Three lower bounds compared for a linear rotor in an axial field

(a) A linear rotor has H = L² + V with V = cos²θ + (1/2) cos³θ, in units of its rotational constant. E₀ is its lowest energy with L_z = 1. Bound E₀ by a solvable potential, by a factorization and by Temple's inequality.
(b) As in (a), with V = cos²θ + 4 cos³θ.

Bounds are rounded outwards (lower ones down, upper ones up), and energy variances are rounded up. Gaps, percentages and ratios of misses come from the rounded numbers as printed.

(a) Writing ψ = f(θ) sin θ e^(iϕ) turns H into −∇² + V on f, where ∇²f = f″ + 3f′ cot θ, with weight sin³θ, and V gains the constant 2. With c = cos θ ∈ [−1, 1] and the constant 2 included, V = c³/2 + c² + 2.

Without V, level n is n(n + 3). Since
  V − 2 = c³/2 + c² = c²(c/2 + 1) ≥ 0
min–max gives E₀ ≥ 2.

For real W(θ), integrating ‖f′ + Wf‖² by parts gives H = A†A + U, with A = d/dθ + W and U = V + div W − W², where div W = W′ + 3W cot θ. As A†A ≥ 0, E₀ ≥ inf U, and a number lies under U if the difference can be written with no negative term. With W = (bc² + ac) sin θ, U = b²c⁶ + 2abc⁵ + (a² − b²)c⁴ + (−2ab + 6b + 1/2)c³ + (−a² + 5a + 1)c² − 2bc + 2 − a, and inf U is largest near a = −0.148 and b = −0.0555. For W = (−c²/12 − c/6) sin θ,
  div W = −c³/2 − 5c²/6 + c/6 + 1/6 and W² = −c⁶/144 − c⁵/36 − c⁴/48 + c³/36 + c²/36
  U = c⁶/144 + c⁵/36 + c⁴/48 − c³/36 + 5c²/36 + c/6 + 13/6
  U − 53/25 = (1/144)c⁴(c + 2)² + (c + 1/2)²[(1 − c)(c/144 + 1/36) + 439/4032] + (25/1008)(c + 71/100)² ≥ 0
so E₀ ≥ 53/25 = 2.12.

Let E₁ be the next level in this sector. Without V, level n is n(n + 3). Since
  V − 2 = c³/2 + c² = c²(c/2 + 1) ≥ 0
min–max gives E₁ ≥ 4 + 2 = 6. If E₁ ≥ ρ, then (H − E₀)(H − ρ) ≥ 0, so a state of mean energy η < ρ and variance σ² gives Temple's bounds η − σ²/(ρ − η) ≤ E₀ ≤ η.

For f = 1, (H − 2)f = c³/2 + c². Averaging over the normalized measure, ⟨cⁿ⁺²⟩/⟨cⁿ⟩ = (n + 1)/(n + 5) and odd moments vanish, so ⟨c²⟩ = 1/5, ⟨c⁴⟩ = 3/35 and ⟨c⁶⟩ = 1/21. Then
  (f, (H − 2)f) = ⟨c³/2 + c²⟩ = 1/5
  ‖(H − 2)f‖² = ⟨c⁶/4 + c⁵ + c⁴⟩ = 1/84 + 3/35 = 41/420
so η = 2 + 1/5 = 11/5 and σ² = 41/420 − (1/5)² = 121/2100. Thus E₀ ≥ 11/5 − (121/2100)/(6 − 11/5) = 3487/1596 > 2.1848.

So 2.1848 ≤ E₀ ≤ 2.2000, a gap of 0.69% of the height above the bottom of the well. Numerically (uncertified) E₀ ≈ 2.19342. On the same scale the lower bounds 2.0000, 2.1200 and 2.1848 miss it by 8.8%, 3.3% and 0.39%, and the upper by 0.30%. Here Temple's inequality comes 0.07342/0.00862 ≈ 8.5 times closer than the factorization.

(b) With c = cos θ ∈ [−1, 1] and the constant 2 included, V = 4c³ + c² + 2.

Without V, level n is n(n + 3). Since
  V + 1 = 4c³ + c² + 3 = (c + 1)[4(c − 3/8)² + 39/16] ≥ 0
min–max gives E₀ ≥ −1.

With W = (bc² + a) sin θ, U = b²c⁶ + (2ab − b²)c⁴ + (6b + 4)c³ + (a² − 2ab + 1)c² + (4a − 2b)c + 2 − a², and inf U is largest near a = −0.228 and b = −0.509. For W = (−c²/2 − 1/4) sin θ,
  div W = −3c³ and W² = −c⁶/4 + 3c²/16 + 1/16
  U = c⁶/4 + c³ + 13c²/16 + 31/16
  U − 31/16 = c⁶/4 + c³ + 13c²/16 = c²(c + 1)²[(1/4)(c − 1)² + 1/2] + c²/16 ≥ 0
so E₀ ≥ 31/16 > 1.937.

Without V, level n is n(n + 3). Since
  V + 1 = 4c³ + c² + 3 = (c + 1)[4(c − 3/8)² + 39/16] ≥ 0
min–max gives E₁ ≥ 4 − 1 = 3.

For f = 1 − c/2, (H − 2)f = −2c⁴ + 7c³/2 + c² − 2c. Averaging over the normalized measure, ⟨cⁿ⁺²⟩/⟨cⁿ⟩ = (n + 1)/(n + 5) and odd moments vanish, so ⟨c²⟩ = 1/5, ⟨c⁴⟩ = 3/35, ⟨c⁶⟩ = 1/21 and ⟨c⁸⟩ = 1/33. Then
  ‖f‖² = ⟨c²/4 − c + 1⟩ = 1/20 + 1 = 21/20
  (f, (H − 2)f) = ⟨c⁵ − 15c⁴/4 + 3c³ + 2c² − 2c⟩ = −9/28 + 2/5 = 11/140
  ‖(H − 2)f‖² = ⟨4c⁸ − 14c⁷ + 33c⁶/4 + 15c⁵ − 13c⁴ − 4c³ + 4c²⟩ = 4/33 + 11/28 − 39/35 + 4/5 = 923/4620
so η = 2 + (11/140)/(21/20) = 305/147 and σ² = (923/4620)/(21/20) − (11/147)² < 0.185. Thus E₀ ≥ 305/147 − 0.185/(3 − 305/147) > 1.874.

So 1.937 ≤ E₀ ≤ 2.075, a gap of 2.7% of the height above the bottom of the well (5.06). Numerically (uncertified) E₀ ≈ 2.0573. On the same scale the lower bounds −1.000, 1.937 and 1.874 miss it by 60%, 2.4% and 3.6%, and the upper by 0.35%. Here the factorization comes 0.1833/0.1203 ≈ 1.5 times closer than Temple's inequality.